Casimir bounds for Fe₈ as a sulfide-bridged trigonal prism with both ends capped

Sites 1, 3, 4, 5, 6, 8 are Fe²⁺ (s = 2); sites 2, 7 are Fe³⁺ (s = 5/2). H = Σ J Sᵢ·Sⱼ over 15 bonds (model values, cm⁻¹):
J = 250 on 1–2, 2–3, 2–4, 2–5, 4–7, 5–7, 6–7, 7–8
J = 150 on 1–4, 5–8
J = 100 on 3–4, 3–6, 5–6
J = 50 on 1–3, 6–8
Bound E₀, the lowest of its 562,500 energies, by splitting H into solvable pieces.

Bounds are rounded outwards (lower ones down, upper ones up). Gaps, the slack and its shares come from the printed numbers.

If H is a sum of pieces, E₀ is at least the sum of their lowest eigenvalues. S(A) sums the spins on the sites A, so S(A)² = Σ s(s+1) + 2Σ Sᵢ·Sⱼ. Two such spins of sizes a and b, coupled to c (written a ⊗ b → c), have S(A)·S(B) = [c(c+1) − a(a+1) − b(b+1)]/2. Images are under (1 8)(2 7)(3 6)(4 5).

Minimizing each bond, E₀ ≥ −8×250×2×(5/2 + 1) − 2×50×2×(2 + 1) − 2×150×2×(2 + 1) − 3×100×2×(2 + 1) = −18200. That would need S₃·S(1,2,4,6) = −3×6 − 7 = −25, below its minimum −19.

A star is a site with some of its neighbours. A linear program shares the couplings among stars:
  175 S₂·S(1,3,4,5) ≥ −175×(5/2)×(8 + 1) = −3937.5; likewise S₇·S(4,5,6,8)
  75 S₄·S(1,2,3,7) ≥ −75×2×(9 + 1) = −1500; likewise S₅·S(2,6,7,8)
  50 S₃·S(1,2,6) ≥ −50×2×(13/2 + 1) = −750; likewise S₆·S(3,7,8)
  75 S₁·S(2,4) ≥ −75×2×(9/2 + 1) = −825; likewise S₈·S(5,7)
  25 S₃·S(2,4) ≥ −25×2×(9/2 + 1) = −275; likewise S₆·S(5,7)
Pairs in several pieces get their full J: 175 + 75 = 250 on 1–2, 2–4, 2–5; 2×75 = 150 on 1–4; 175 + 50 + 25 = 250 on 2–3; 75 + 25 = 100 on 3–4; 2×50 = 100 on 3–6 (and pairs equivalent by symmetry). So E₀ ≥ −2×3937.5 − 2×1500 − 2×750 − 2×825 − 2×275 = −14575. No weights do better: ⟨Sᵢ·Sⱼ⟩ = −5.25 on 1–2, 2–4, 5–7, 7–8; −4 on 1–3, 3–4, 3–6, 5–6, 6–8; −5.75 on 1–4, 5–8; −7 on 2–3, 6–7; −5 on 2–5, 4–7 obeys all such inequalities at this energy. But it makes S(1,2,3,4)² = 26.75 + 2×(−2×5.25 − 2×4 − 5.75 − 7) = −35.75, below its minimum 0.75.

Adding triangles and tetrahedra:
  50 S₂·S(1,3,4,5) ≥ −50×(5/2)×(8 + 1) = −1125; likewise S₇·S(4,5,6,8)
  25 S(1,2,3,4)² ≥ 25×(1/2)×(3/2) = 18.75; likewise S(5,6,7,8)²
  50 S₂·S(1,3,5) ≥ −50×(5/2)×(6 + 1) = −875; likewise S₇·S(4,6,8)
  50 S(1,2,4)² ≥ 50×(1/2)×(3/2) = 37.5; likewise S(5,7,8)²
  25 S(2,3,4)² ≥ 25×(1/2)×(3/2) = 18.75; likewise S(5,6,7)²
  50 S₃·S(2,6) ≥ −50×2×(9/2 + 1) = −550; likewise S₆·S(3,7)
  150 S₂·S₅ ≥ −150×2×(5/2 + 1) = −1050; likewise S₄·S₇
Pairs in several pieces get their full J: 100 + 3×50 = 250 on 1–2, 2–4; 100 + 50 = 150 on 1–4; 5×50 = 250 on 2–3; 150 + 2×50 = 250 on 2–5; 2×50 = 100 on 3–4, 3–6 (and pairs equivalent by symmetry). Subtract the squares' s(s+1) terms, 200×8.75 + 450×6 = 4450. So E₀ ≥ −2×1125 + 2×18.75 − 2×875 + 2×37.5 + 2×18.75 − 2×550 − 2×1050 − 4450 = −11500. Bicliques such as S(1,2)·S(3,4) gain nothing.

S(A)², S(B)² and S(A)·S(B) commute, so mixed pieces are solvable too, bonded or not:
  250 S₂·S(1,3,4,5) + 50 S(1,3,4,5)² is least at 5/2 ⊗ 6 → 7/2: 250×(−17.5) + 50×42 = −2275 [2 images]
  −30 S(3,6)·S(4,5) + 50 S(3,6)² is least at 1 ⊗ 4 → 5: −30×4 + 50×2 = −20
  −70 S₄·S(5,6,8) + 15 S(5,6,8)² is least at 2 ⊗ 4 → 6: −70×8 + 15×20 = −260 [2 images]
  −30 S₄·S(5,8) + 10 S(5,8)² is least at 2 ⊗ 3 → 5: −30×6 + 10×12 = −60 [2 images]
  −80 S₁·S₃ ≥ −80×2×2 = −320; likewise S₆·S₈
Pairs in several pieces get their full J: 100 + 30 − 80 = 50 on 1–3; 100 + 30 + 20 = 150 on 1–4; 100 − 30 − 70 = 0 on 1–5, 3–5; 100 + 30 − 30 = 100 on 3–4; 2×100 − 2×30 − 2×70 = 0 on 4–5 (and pairs equivalent by symmetry). Subtract the squares' s(s+1) terms, 630×6 = 3780. So E₀ ≥ −2×2275 − 20 − 2×260 − 2×60 − 2×320 − 3780 = −9630.

Any state's mean energy bounds E₀ from above. A collinear state with 2, 7 down frustrates 1–3, 1–4, 3–4, 3–6, 5–6, 5–8, 6–8 and gives −8×1250 + 2×200 + 3×400 + 2×600 = −7200. In a coupled state Sᵢ acts as gᵢS(A) (projection theorem), with g = 1 at first. Joining A to B adds the energy K times the product S(A)·S(B), where K = Σ J gᵢgⱼ over the bonds between them:
  Align S(1,3,5) to 6: g = 1/3, inner bonds 50×4 = 200.
  Align S(4,6,8) to 6: g = 1/3, inner bonds 50×4 = 200.
  S(1,3,5) with S₂, 6 ⊗ 5/2 → 7/2: product (15.75 − 42 − 8.75)/2 = −17.5, K = 3×250×(1/3) = 250, energy −4375; g scales by (42 − 17.5)/15.75 = 14/9 and −5/9.
  S(1,2,3,5) with S₇, 7/2 ⊗ 5/2 → 6: product (42 − 15.75 − 8.75)/2 = 8.75, K = 250×(14/27) = 3500/27, energy 30625/27; g scales by (15.75 + 8.75)/42 = 7/12 and 5/12.
  S(1,2,3,5,7) with S(4,6,8), 6 ⊗ 6 → 0: product (0 − 42 − 42)/2 = −42, K = 2×150×(49/162)×(1/3) + 250×(−35/108)×(1/3) + 3×100×(49/162)×(1/3) + 3×250×(1/3)×(5/12) = 11150/81, energy −156100/27.
So E₀ ≤ 2×200 − 4375 + 30625/27 − 156100/27 = −77600/9, with S = 0.

method | certified E₀ | relative gap to −9336.4
15 bonds | ≥ −18200.0 | 95%
+ 74 stars | ≥ −14575.0 | 56%
+ 10 triangles and tetrahedra | ≥ −11500.0 | 23%
+ 9 bicliques | ≥ −11500.0 | 23%
9 pieces as above | ≥ −9630.0 | 3.1%
best mixed pieces found (0.4 s) | ≥ −9626.1 | 3.1%
SDP, ⟨O†O⟩ ≥ 0 for O linear in the spins (16 moments, <0.1 s) | ≥ −11476.7 | 23%
SDP, O quadratic (230 moments, 0.1 s) | ≥ −9478.3 | 1.5%
collinear | ≤ −7200.0 | 23%
coupled | ≤ −8622.2 | 7.6%
matrix-product state (80 multiplets kept, S = 2, 2 s) | ≤ −9336.4 | 0

Uncertified ⟨Sᵢ·Sⱼ⟩, averaged over images, in the matrix-product state (coupled state in brackets): −5.03 (−5.83) on 1–2, 3.93 (4.00) on 1–3, −1.27 (−4.23) on 1–4, −4.80 (−5.83) on 2–3, −1.75 (4.54) on 2–4, −5.77 (−5.83) on 2–5, −1.32 (−4.23) on 3–4, −4.06 (−4.23) on 3–6. The last split's slack, −9336.4 + 9630 = 293.6, divides among its pieces by how far their means in that state (from unrounded correlations) exceed their minima:
piece | mean | minimum | share with images
−30 S(3,6)·S(4,5) + 50 S(3,6)² | 93 | −20 | 38%
250 S₂·S(1,3,4,5) + 50 S(1,3,4,5)² | −2226 | −2275 | 33%
−70 S₄·S(5,6,8) + 15 S(5,6,8)² | −236 | −260 | 16%
−30 S₄·S(5,8) + 10 S(5,8)² | −49 | −60 | 7%
−80 S₁·S₃ | −314.2 | −320 | 4%
Rounding makes the shares total 98%.